Two atoms in a one-dimensional trap with a point barrier

Atoms A and B of masses 4 and 1 move on a continuous line, each in a harmonic trap with ħ = ω = 1, at whose centre sits a fixed point barrier C. Pairs repel by gδ(x − x′), with g(AB) = 10, g(AC) = 5 and g(BC) = 0.5. E is the third level of even parity.

Bounds are rounded outwards (lower ones down, upper ones up). Gaps come from the printed numbers.

In mass-scaled coordinates this is a plane oscillator, where a pair of reduced mass μ makes a δ line of strength γ = g√μ: 10√(4/5) = 8.9443 for AB, 5√4 = 10.000 for AC and 0.5√1 = 0.50000 for BC. Each ordering fills a wedge of angle φ, with cos²φ = (4/5) × 4/4² = 1/5 (63.435°) for BAC, cos²φ = (4/5) × 1/1² = 4/5 (26.565°) for ABC and φ = 90° for ACB. Free levels are 1, 3, 3, 3, 5, 5, 5, 5, …, and hard cores on all three pairs give 3 + 180°/90.000° in ACB, so 3 ≤ E ≤ 5.

In the free states with (2, 0), (1, 1) and (0, 2) quanta along and across AB, √π V = 8.9443 × [[1, 0, 0], [0, 0, 0], [0, 0, 1/2]] + 10.000 × [[9/25, −0.1131, 6/25], [−0.1131, 12/25, 0.3960], [6/25, 0.3960, 33/50]] + 0.50000 × [[33/50, −0.3960, 6/25], [−0.3960, 12/25, 0.1131], [6/25, 0.1131, 9/25]] ≈ [[12.874, −1.329, 2.520], [−1.329, 5.040, 4.017], [2.520, 4.017, 11.252]], with eigenvalues 2.541, 11.675 and 14.949, so first order estimates 3 + 11.675/√π = 9.587, beyond even the hard-core value.

Weinstein weakens each line by letting it act on only n Hermite modes. With G their free resolvent, each negative eigenvalue of 1/γ + G(ε) is a level lifted above ε. Take ε = 3.49 and the mode exp(−x²/2), which leaves 2.99 for the motion across. On one line G = Γ(−1.245)/2Γ(−0.745) = −0.41922. Between lines √π G = Σⱼ C(2j, j) 4⁻ʲ cos²ʲφ/(2j + 1 − ε):
AB and AC: −1/2.49 − (1/10)/0.49 + (3/200)/1.51 + (1/400)/3.51 + (7/16000)/5.51 + …, so the whole series gives G = −0.33566
AB and BC: −1/2.49 − (2/5)/0.49 + (6/25)/1.51 + (4/25)/3.51 + (14/125)/5.51 + …, so G = −0.54423
AC and BC: −1/2.49, so G = −0.22658.
On AB, AC and BC, 1/γ + G = [[0.11180 − 0.41922, −0.33566, −0.54423], [−0.33566, 0.10000 − 0.41922, −0.22658], [−0.54423, −0.22658, 2.00000 − 0.41922]], with eigenvalues −0.778, −0.0034 and 1.74. Of four free levels under 3.49, two can stay, so E ≥ 3.49. At 3.54, [[−0.243, −0.320, −0.493], [−0.320, −0.255, −0.222], [−0.493, −0.222, 1.645]] lifts one of four, too few.

Rayleigh–Ritz with polynomials in each wedge's polar coordinates gives upper bounds. Gaps are relative to the shift from 3, about 1.22.
n | trial functions | lower | upper | gap | time
1 | hard cores | 3.49 | 5.00 | 124% | 90 ms
2 | 19 | 4.20 | 4.41 | 17% | 90 ms
4 | 61 | 4.21600 | 4.21668 | 0.056% | 0.10 s
8 | 127 | 4.216227 | 4.216279 | 0.0043% | 0.22 s
16 | 271 | 4.216262 | 4.216277 | 0.0012% | 0.63 s
32 | 433 | 4.2162724 | 4.2162769 | 0.00037% | 2.1 s
So 4.2162724 ≤ E ≤ 4.2162769. Eight modes give 4.026 without AB (whose trial ⟨V⟩ is 0.049), 3.881 without AC (whose trial ⟨V⟩ is 0.050) and 3.985 without BC (whose trial ⟨V⟩ is 0.198).

The same methods enclose the other low levels of this symmetry.
level | free | bounds (lower at n = 8) | all cores hard
lowest | 1 | [2.5808, 2.5819] | 1 + 180°/90.000° ≈ 3.000 in ACB
second | 3 | [3.662715, 3.662785] | 1 + 180°/63.435° ≈ 3.838 in BAC
fourth | 3 | [4.5408, 4.5442] | 1 + 360°/90.000° ≈ 5.000 in ACB
fifth | 5 | [5.61678, 5.61697] | 3 + 180°/63.435° ≈ 5.838 in BAC
sixth | 5 | [5.684180, 5.684275] | 1 + 360°/63.435° ≈ 6.675 in BAC

Scaling all couplings:
g(AB), g(AC), g(BC) | lower at n = 16 | upper
1, 0.5, 0.05 | 3.4712655 | 3.4712656
5, 2.5, 0.25 | 4.0122510 | 4.0122555
20, 10, 1 | 4.430111 | 4.430148
100, 50, 5 | 4.83837 | 4.83851